Stark shift of selenophene at 100 kV/cm

Treat selenophene (SMILES c1cc[se]c1) as a rigid rotor with principal axes a, b and c, ignoring nuclear spin. Its calculated dipole (B3LYP/def2-SVPD) is 0.36 D along the a axis. With no angular momentum about the field, a state is a function of the field's direction n = (x, y, z) in the frame (a, b, c). In GHz, with its rounded rotational constants, a coupling of 0.5034 per D·kV/cm and L = −i n×∇ on the unit sphere,

H = 7.54 L_x² + 3.35 L_y² + 2.32 L_z² − 18.1x.

Bound its lowest eigenvalue E, and how well 100 kV/cm orients the dipole. All claims are about this model, not about experiment.

Bounds, including derived ones and any figure marked "at least", are rounded outwards (lower ones down, upper ones up). Gaps and percentages come from the printed bounds.

The field term alone gives E ≥ −18.1. To use the kinetic energy, take Barta's bound E ≥ min Hψ/ψ with ψ = exp(k·n). The linear part of this local energy is (5.67k_x − 18.1)x, when k_y = k_z = 0, and the rest is −7.54(n×k)_x² − 3.35(n×k)_y² − 2.32(n×k)_z². Cancelling the linear part, with k ≈ (3.19, 0, 0), proves E ≥ −34.2, worse than before. The better choice k = (1.4, 0, 0) has

Hψ/ψ ≈ −10.162x − 4.547y² − 6.566z².

Add 6.57(x² + y² + z² − 1), which is zero, and complete the squares:

6.57(x − 0.7734)² + 2.023y² + 0.004z² − 10.499.

Done in exact fractions, this gives E ≥ −10.50.

From above, k = (1.76, 0, 0) has |⟨n⟩| = coth 2|k| − 1/(2|k|) = 0.717663, with |k| = 1.76000, and energy (0.717663/1.76000)(2.835·1.76² − 18.1·1.76). Hence E ≤ −9.408.

For a convergent ladder, keep the spherical harmonics up to J, and within the rest replace the field term by its minimum, −18.1. That lowers H and leaves only shell J + 1 coupled; higher shells lie above 2.32(J + 2)(J + 3) − 18.1. At J = 0 the coupled levels solve E = −18.1²/[3(−12.43 − E)], the rest of shell 1 lies at −8.24 and −7.21, and the bound is the least of all these.

J | lower | Ritz (upper) | gap/|E| | time
0 | −19 | 0 | 201% | 10 ms
1 | −11.9 | −7.9 | 42% | 5 ms
2 | −9.55 | −9.34 | 2.2% | 5 ms
3 | −9.4602 | −9.4549 | 0.056% | 7 ms
4 | −9.458724 | −9.458655 | 0.00073% | 8 ms
5 | −9.4587102 | −9.4587096 | 6.3×10⁻⁶% | 9 ms

So the exponentials miss E by 11% from below and 0.54% from above, and the ladder passes them at J = 2 and J = 3. Second-order perturbation theory, −(18.1²/5.67)/3 = −19.26, is too low by at least 9.8. Harmonic libration about the field, with quanta 9.164 and 11.01, gives half their sum less 18.1, or −8.013, too high by at least 1.4.

E is concave in the field, and its slope against the relative field is −18.1⟨cos⟩, for the angle between dipole and field. At 99 and 101 kV/cm it is at least −9.32888 and −9.58882, against at most −9.4587 midway. So (−9.32888 + 9.4587)/0.01 ≤ 18.1⟨cos⟩ ≤ (−9.4587 + 9.58882)/0.01, and for selenophene ⟨cos⟩ lies in [0.7172, 0.7189]. The next eigenvalue of this H, 5.67 above E without a field, lies in [4.761042, 4.761052] by the last row's matrices, which is 14.2197 to 14.2198 above it.

Gaps and ratios use the printed bounds unless stated. Intermediate decimals and uncertified values are each rounded from full precision, but the libration estimate uses the printed ones. The comparisons with E use the table's best bounds, which are tighter than the worked exponentials'.